Moment hierarchy for the spin-1 Heisenberg model on a bond-depleted dice lattice, J = (1, 0.4, 0.6)

Spins 1 sit on an infinite dice lattice with 1/6 of its bonds removed. Its 2D cell has nine sites (A1, A2, B1 to B3, C, D1 to D3), and C(−1,1) is C shifted by (−1,1) cells. Each cell's 15 bonds form three symmetry classes:
class 1, J₁ = 1: B1–C(−1,1), B2–C, B3–C (making three-arm stars)
class 2, J₂ = 0.4: A1–B1, A1–B2, A1–B3(0,1), A2–B1, A2–B2(−1,0), A2–B3 (making a connected net)
class 3, J₃ = 0.6: A1–D1, A1–D2, A1–D3(0,1), A2–D1(−1,0), A2–D2, A2–D3 (making a connected net)
H = Σ J Sᵢ·Sⱼ counts each bond once, with ħ = 1. Bound the ground-state energy per site, e.

Bounds and proved ranges are rounded outwards (lower ends down, upper ends up), and a tiny safety margin can shift even round values. Gaps and percentages come from the printed numbers.

Let c₁, c₂, c₃ be the means of ⟨S·S⟩ over each class. Then e = (1/3)c₁ + (4/15)c₂ + 0.4 c₃. Squares give a first bound. Their four-spin terms cancel by S×S = iS, and an unbonded pair is given its extreme S·S.
Let S be A1's spin, and L₂ the sum over B1, B2, B3(0,1) and L₃ the sum over D1, D2, D3(0,1). For U = −5.8 S − 0.65 L₂ − L₃ + iS×(0.65 L₂ + L₃) and V = 5.8 + S·(0.65 L₂ + L₃),
  0 ≤ U†·U + V² = 100.92 + 21.3525 S·L₂ + 31.8 S·L₃ + 1.2675 L₂² + 3.9 L₂·L₃ + 3L₃².
On average S·L₂ = 3c₂, S·L₃ = 3c₃, L₂² ≤ 12, L₂·L₃ ≤ 9 and L₃² ≤ 12, so 64.0575 c₂ + 95.4 c₃ ≥ −187.23.
Let S be C's spin, and L₁ the sum over B1(1,−1), B2, B3. For U = −4S − L₁ + iS×L₁ and V = 4 + S·L₁,
  0 ≤ U†·U + V² = 48 + 21S·L₁ + 3L₁².
On average S·L₁ = 3c₁ and L₁² ≤ 12, so 63c₁ ≥ −84.
Multiplying by 0.004163 and 0.005291 and adding gives e ≥ −1.22389 + R, with the remainder R = 0.0000004 c₁ − 0.000005 c₂ + 0.00285 c₃ (rounded away from zero). Since c₁ ≥ −2, c₂ ≤ 1 and c₃ ≥ −2, R ≥ −0.00571. So e ≥ −1.2296.

Any state bounds e from above. These repeat a unit along the given cell vectors, perhaps with commuting or disjoint gates on top, so that interval arithmetic can evaluate them on the infinite lattice.
optimized unit | repeated by | e ≤
nine unentangled spins | (1,0) (0,1) | −1 + 10⁻⁶
nine spins with 15 commuting gates exp(−iθSᶻSᶻ), one a bond, in local axes | (1,0) (0,1) | −1.1616
one 10-site and one 8-site cluster | (1,0) (1,−2) | −1.1426
one 9-site cluster joined by two 3-site gates | (1,0) (0,1) | −1.1758

The matrix ⟨P†Q⟩ over any list of operators is positive semidefinite in every state. A ground state averaged over symmetries keeps its energy, so entries can be equated under translations and 6 point operations, and many vanish or coincide by spin symmetries and time reversal. Optimizing over the remaining entries, or moments, is a semidefinite program, whose dual certificate is verified in interval arithmetic. Lists are centred on A1, B1, C and D1, with 1 included, and reach is the sum of an operator's sites' distances from the centre, in bonds. For example, with A1, B1, D1 as sites 0 to 2, the matrix's real part, summed over components, includes
P \ Q | S₀ | S₁ | S₂ | iS₀×S₁ | iS₀×S₂
S₀ | 2 | c₂ | c₃ | −c₂ | −c₃
S₁ | c₂ | 2 | ⟨S₁·S₂⟩ | c₂ | 0
S₂ | c₃ | ⟨S₁·S₂⟩ | 2 | 0 | c₃
iS₀×S₁ | −c₂ | c₂ | 0 | 4 − c₂ − ⟨(S₀·S₁)²⟩ | 2⟨S₁·S₂⟩ − Re⟨(S₀·S₁)(S₀·S₂)⟩
iS₀×S₂ | −c₃ | 0 | c₃ | 2⟨S₁·S₂⟩ − Re⟨(S₀·S₁)(S₀·S₂)⟩ | 4 − c₃ − ⟨(S₀·S₂)²⟩

rung | operators added (how many at each centre) | moments | e ≥ | relative gap to −1.1758 | uncertified c₁, c₂, c₃ | seconds
1 | Sᵢ to reach 1 (7+4+4+3) | 11 | −2.0001 | 70% | −2.00, −2.00, −2.00 | <0.1
2 | Sᵢ to reach 4 (40+47+43+39) | 131 | −2.0001 | 70% | −2.00, −2.00, −2.00 | <0.1
3 | Sᵢ·Sⱼ on bonds to reach 3 (15+15+9+12) | 188 | −2.0001 | 70% | −2.00, −2.00, −2.00 | <0.1
4 | Sᵢ×Sⱼ on bonds to reach 3 (15+15+9+12) | 277 | −1.2553 | 6.8% | −1.36, −1.08, −1.29 | 0.2
5 | rank-2 SᵢSⱼ on bonds to reach 3 (15+15+9+12) | 277 | −1.2553 | 6.8% | −1.36, −1.08, −1.29 | 0.2
6 | products of spins two steps apart to reach 2 (63+42+27+30) | 775 | −1.2003 | 2.1% | −1.32, −1.03, −1.21 | 0.7
7 | three-spin products to reach 2 (60+12+12+4) | 1324 | −1.1991 | 2.0% | −1.32, −1.03, −1.21 | 1
8 | Sᵢ to reach 5 (70+62+70+53); Sᵢ·Sⱼ on bonds to reach 5 (33+31+39+25); Sᵢ×Sⱼ on bonds to reach 7 (54+60+60+48); rank-2 SᵢSⱼ on bonds to reach 5 (33+31+39+25); three-spin products to reach 4 (108+64+36+48) | 4480 | −1.1946 | 1.6% | −1.31, −1.02, −1.21 | 31
Rank 2 is the symmetric traceless part of the tensor product, and pairs two steps apart get all three products. Three-spin products live on connected triples, as Sᵢ(Sⱼ·Sₖ) and Sᵢ·(Sⱼ×Sₖ). The levels of a three-arm star require 3c₁ ≥ −4, but rungs 1, 2, 3, 4 and 5 have −6.00, −6.00, −6.00, −4.08 and −4.08. Rung 6 has −3.96.

Starting from rung 7's −1.1991, each group of operators is either dropped or extended by one shell, and the extensions' gains were used to choose rung 8:
operators | e ≥ if dropped | next reach (how many) | moments | e ≥ if extended
Sᵢ | −1.2478 | 5 (70+62+70+53) | 1970 | −1.1987
Sᵢ·Sⱼ on bonds | −1.2050 | 5 (33+31+39+25) | 1558 | −1.1990
Sᵢ×Sⱼ on bonds | −1.2828 | 5 (33+31+39+25) | 1790 | −1.1975
rank-2 SᵢSⱼ on bonds | −1.1991 | 5 (33+31+39+25) | 2024 | −1.1991
products of spins two steps apart | −1.2127 | 4 (171+156+126+123) | 2993 | −1.1983
three-spin products | −1.2003 | 3 (96+60+36+44) | 2248 | −1.1962
Dropping Sᵢ×Sⱼ on bonds costs most, 0.0837 or 359% of that rung's gap. Of the extensions that were run, that of three-spin products gains most, 0.0029 or 12% of that rung's gap.

Rung 8 raises the −1.2296 worked out above to −1.1946, with a separate certificate that isn't printed. So −1.1946 ≤ e ≤ −1.1758, which is 0.1758 to 0.1946 below the unentangled state's −1. Quantum Monte Carlo on 900 sites at temperature 1/20 gives an uncertified −1.1876 ± 0.0003, 37% of the way from the lower bound to the upper. Minimizing and maximizing a mean under rung 7 and e ≤ −1.1758 bounds it too.
symmetry-averaged mean | rung 8, uncertified | best trial state | proved range
c₁ | −1.313 | −1.312 | −1.334 to −1.214
c₂ | −1.024 | −0.953 | −1.161 to −0.829
c₃ | −1.210 | −1.211 | −1.278 to −1.087
S·S on A1–A2 (2 steps) | 0.858 | not run | 0.591 to 0.982
S·S on A1–C (2 steps) | 0.750 | not run | 0.461 to 0.922
S·S on A1–B3 (3 steps) | −0.836 | not run | −1.072 to −0.521
S·S on A1–D1(−1,0) (3 steps) | −0.853 | not run | not run
S·S on A1–A1(1,0) (4 steps) | 0.783 | not run | not run

At other values of J₂, rung 7 and a state with commuting gates, its repeating unit and angles chosen afresh for each row, give these bounds, beside the rung's uncertified means:
J₂ | e ≥ | e ≤ | relative gap | c₁ | c₂ | c₃ | S·S on A1–A2
−0.2 | −1.0654 | −1.0249 | 4.0% | −1.33 | 0.84 | −1.28 | 0.85
0 | −0.9638 | −0.9142 | 5.4% | −1.33 | 0.00 | −1.30 | 0.76
0.2 | −1.0682 | −1.0311 | 3.6% | −1.33 | −0.92 | −1.26 | 0.83
0.6 | −1.3406 | −1.3004 | 3.1% | −1.30 | −1.09 | −1.18 | 0.86
0.8 | −1.4882 | −1.4447 | 3.0% | −1.29 | −1.13 | −1.15 | 0.87
1.2 | −1.7956 | −1.7436 | 3.0% | −1.26 | −1.18 | −1.09 | 0.87